Certified correlations of a spin-½ Heisenberg strip with five sites, one triangle and one pendant spin per cell

Each cell n ∈ ℤ has spins aₙ, bₙ, cₙ, dₙ and fₙ of length ½ (ħ = 1), and

H = Σₙ [aₙ·bₙ + bₙ·cₙ + aₙ·cₙ + bₙ·dₙ + cₙ·aₙ₊₁ + dₙ·fₙ].

Bound the mean of O = cₙ·dₙ, averaged over n, in every ground state, and then other correlations.

Bounds, including those on probabilities, are rounded outwards (lower ones down, upper ones up). Widths and probabilities come from the printed bounds.

The spectrum of O runs from −0.75 to 0.25. A matrix-product state of bond dimension χ = 48 has energy at most U = −2.1134 per cell. A ground state of H is a trial state for H + tΣₙO, so if that operator's energy is at least L(t), then t⟨O⟩ ≥ L(t) − U.

For t = 1, that operator is the sum of the translates of

K = 0.15 a₁·b₁ + 0.85 a₂·b₂ + 0.6 b₁·c₁ + 0.4 b₂·c₂ + 0.25 a₁·c₁ + 0.75 a₂·c₂ + b₁·d₁ + c₁·a₂ + d₁·f₁ + c₁·d₁.

The lowest sectors of K begin at −2.207 for total spin 0, −2.202 for 1 and −1.992 for 2. So ⟨O⟩ ≥ (−2.207 + 2.1134)/1 ≥ −0.094.

For t = −2, take

K = 0.8 a₁·b₁ + 0.2 a₂·b₂ + b₁·c₁ + a₁·c₁ + b₁·d₁ + c₁·a₂ + d₁·f₁ − 2 c₁·d₁.

The sectors of K begin at −2.502 for total spin ½, −2.355 for 3/2, −1.124 for 5/2 and 1 for 7/2. So ⟨O⟩ ≤ (−2.502 + 2.1134)/(−2) ≤ 0.195.

Averaged over translations, any state's density matrix on the consecutive sites a₁, b₁, c₁, d₁, f₁, a₂, b₂, c₂, d₂, f₂, a₃ (written a₁…a₃) has equal marginals on its first and last six spins. Minimizing the energy over all such matrices, at round values of t picked with hindsight from the optimization below, gives:

t | L(t) | ⟨O⟩
−2 | −2.466 | ≤ 0.177
−1 | −2.274 | ≤ 0.161
−0.5 | −2.196 | ≤ 0.166
0.2 | −2.1210 | ≥ −0.038
0.5 | −2.114 | ≥ −0.002
1 | −2.158 | ≥ −0.045

With t optimized for each side, and shown rounded, the interval closes as follows. Each row rests on separate certificates, which are not printed. Widths are fractions of the operator's spectral range.

best cluster tried of each length, by L(0) | L(0) | best t (lower, upper) | ⟨O⟩ | width | time
a₁…a₂ | −2.384 | 1.46, −4.6 | −0.355 to 0.228 | 58% | 0.4 s
a₁…b₂ | −2.230 | 0.956, −1.62 | −0.216 to 0.193 | 41% | 0.06 s
a₁…c₂ | −2.183 | 0.768, −1.62 | −0.069 to 0.193 | 26% | 0.08 s
c₁…a₃ | −2.172 | 0.81, −1.39 | −0.051 to 0.183 | 23% | 0.2 s
a₁…f₂ | −2.168 | 0.77, −1.3 | −0.047 to 0.182 | 23% | 0.4 s
a₁…a₃ | −2.137 | 0.4528, −0.77 | 0.0007 to 0.160 | 16% | 2 s

Without any U, a₁…a₃ allows −0.75 to 0.25; with U = −1.12499 (χ = 1), −0.696 to 0.25; with U = −1.751 (χ = 2), −0.388 to 0.25; with U = −2.064 (χ = 4), −0.082 to 0.201; with U = −2.1074 (χ = 8), −0.012 to 0.167.

The same method bounds other means. The last two columns, from the density matrix that gives L(0) and from the trial state, are uncertified.

operator | spectral range | proved on a₁…a₃ | width | at L(0) | trial state
aₙ·bₙ | 1 | −0.397 to −0.164 | 23% | −0.283 | −0.274
aₙ·cₙ | 1 | −0.264 to 0.090 | 35% | −0.055 | −0.048
bₙ·dₙ | 1 | −0.470 to −0.195 | 28% | −0.331 | −0.337
cₙ·aₙ₊₁ | 1 | −0.641 to −0.479 | 16% | −0.569 | −0.562
dₙ·fₙ | 1 | −0.704 to −0.501 | 20% | −0.623 | −0.617
cₙ·dₙ | 1 | 0.0007 to 0.160 | 16% | 0.092 | 0.093
fₙ·aₙ₊₁ | 1 | −0.030 to 0.151 | 18% | 0.075 | 0.070
cₙ·fₙ | 1 | −0.213 to 0.003 | 22% | −0.108 | −0.106
dₙ·aₙ₊₁ | 1 | −0.172 to 0.023 | 20% | −0.072 | −0.072

These averages over n have consequences. The spins cₙ and aₙ₊₁ are entangled for at least some n, as −0.479 < −0.25, the limit for separable states, and form a singlet with mean probability 72.9 to 89.1%. The spins dₙ and fₙ are entangled for at least some n, as −0.501 < −0.25, and form a singlet with mean probability 75.1 to 95.4%. The signs of ⟨aₙ·cₙ⟩, ⟨fₙ·aₙ₊₁⟩, ⟨cₙ·fₙ⟩ and ⟨dₙ·aₙ₊₁⟩ stay open.